Euler–Rayleigh sums for a confined well on the line

(a) A particle on the line is kept in |x| < 1, with ∂ψ/∂n = −ψ at |x| = 1. It has H = p² − λv, with ħ = 1 and v = 1 − x². Enclose the coupling λ₁ above which it has a negative level. Also bound the next such coupling λ₂ with the same symmetry.
(b) Enclose the coupling λ₁ above which it has a negative level among odd states. The rest is as in (a).

Bounds are rounded outwards (lower ones down, upper ones up). Gaps and percentages come from the rounded numbers as printed.

(a) The lowest state f is even, so work on 0 < x < 1. The wall sets f′(1) = −f(1). The regular solution of −f″ = λvf is Σ(−λ)ᵏfₖ, with f₀ = 1, and each xⁿ in vfₖ puts xⁿ⁺²/((n + 1)(n + 2)) into fₖ₊₁. With cₖ = fₖ(1) + fₖ′(1), Σ(−λ)ᵏcₖ is entire of order ½ and equals Π(1 − λ/λⱼ). Newton's identities give sₖ = Σλⱼ⁻ᵏ, and sₖ^(−1/k) < λ₁ < sₖ₋₁/sₖ.

Order 1:
  f₁ = x²/2 − x⁴/12
  c₁ = 3/2 − 5/12 = 13/12
  s₁ = c₁ = 13/12
so λ₁ ≥ 0.923.

Order 2:
  f₂ = x⁴/24 − 7x⁶/360 + x⁸/672
  c₂ = 5/24 − 49/360 + 3/224 = 863/10080
  s₂ = c₁s₁ − 2c₂ = 169/144 − 863/5040 = 421/420
so λ₁ ≥ 0.9988 and λ₁ ≤ 1.0808.

Order 3:
  f₃ = x⁶/720 − 11x⁸/10080 + 211x¹⁰/907200 − x¹²/88704
  c₃ = 7/720 − 11/1120 + 2321/907200 − 13/88704 = 46157/19958400
  s₃ = c₁s₂ − c₂s₁ + 3c₃ = 5473/5040 − 11219/120960 + 46157/6652800 = 9901/9900
so λ₁ ≥ 0.999966 and λ₁ ≤ 1.00228.

So 0.999966 ≤ λ₁ ≤ 1.002280, a gap of 0.23% of λ₁ itself. Numerically (uncertified) λ₁ ≈ 1.0000000. On the same scale the lower bounds 0.923000, 0.998800 and 0.999966 miss it by 7.7%, 0.12% and 0.0034%, and the upper bounds 1.080800 and 1.002280 by 8.1% and 0.23%.

Removing the first term from s₂, which works best, gives λ₂ ≥ (421/420 − 1/1.00228²)^(−1/2) ≥ 12, against about 21.7 (uncertified).

(b) Writing ψ = xf(|x|) makes f a radial function in 3 dimensions, with ∇²f = f″ + 2f′/x and weight x². Below, x stands for |x|. The wall sets f′(1) = −2f(1). The regular solution of −∇²f = λvf is Σ(−λ)ᵏfₖ, with f₀ = 1, and each xⁿ in vfₖ puts xⁿ⁺²/((n + 2)(n + 3)) into fₖ₊₁. With cₖ = fₖ(1) + fₖ′(1)/2, Σ(−λ)ᵏcₖ is entire of order ½ and equals Π(1 − λ/λⱼ).

Order 1:
  f₁ = x²/6 − x⁴/20
  c₁ = 1/3 − 3/20 = 11/60
  s₁ = c₁ = 11/60
so λ₁ ≥ 5.45.

Order 2:
  f₂ = x⁴/120 − 13x⁶/2520 + x⁸/1440
  c₂ = 1/40 − 13/630 + 1/288 = 79/10080
  s₂ = c₁s₁ − 2c₂ = 121/3600 − 79/5040 = 113/6300
so λ₁ ≥ 7.46 and λ₁ ≤ 10.23.

Order 3:
  f₃ = x⁶/5040 − 17x⁸/90720 + 59x¹⁰/1108800 − x¹²/224640
  c₃ = 1/1260 − 17/18144 + 59/184800 − 7/224640 = 37571/259459200
  s₃ = c₁s₂ − c₂s₁ + 3c₃ = 1243/378000 − 869/604800 + 37571/86486400 = 1471/643500
so λ₁ ≥ 7.591 and λ₁ ≤ 7.847.

So 7.591 ≤ λ₁ ≤ 7.847, a gap of 3.4% of λ₁ itself. Numerically (uncertified) λ₁ ≈ 7.6057. On the same scale the lower bounds 5.450, 7.460 and 7.591 miss it by 28%, 1.9% and 0.19%, and the upper bounds 10.230 and 7.847 by 35% and 3.2%.

Removing the first term from s₂, which works best, gives λ₂ ≥ (113/6300 − 1/7.847²)^(−1/2) ≥ 24.2, against about 43.5 (uncertified).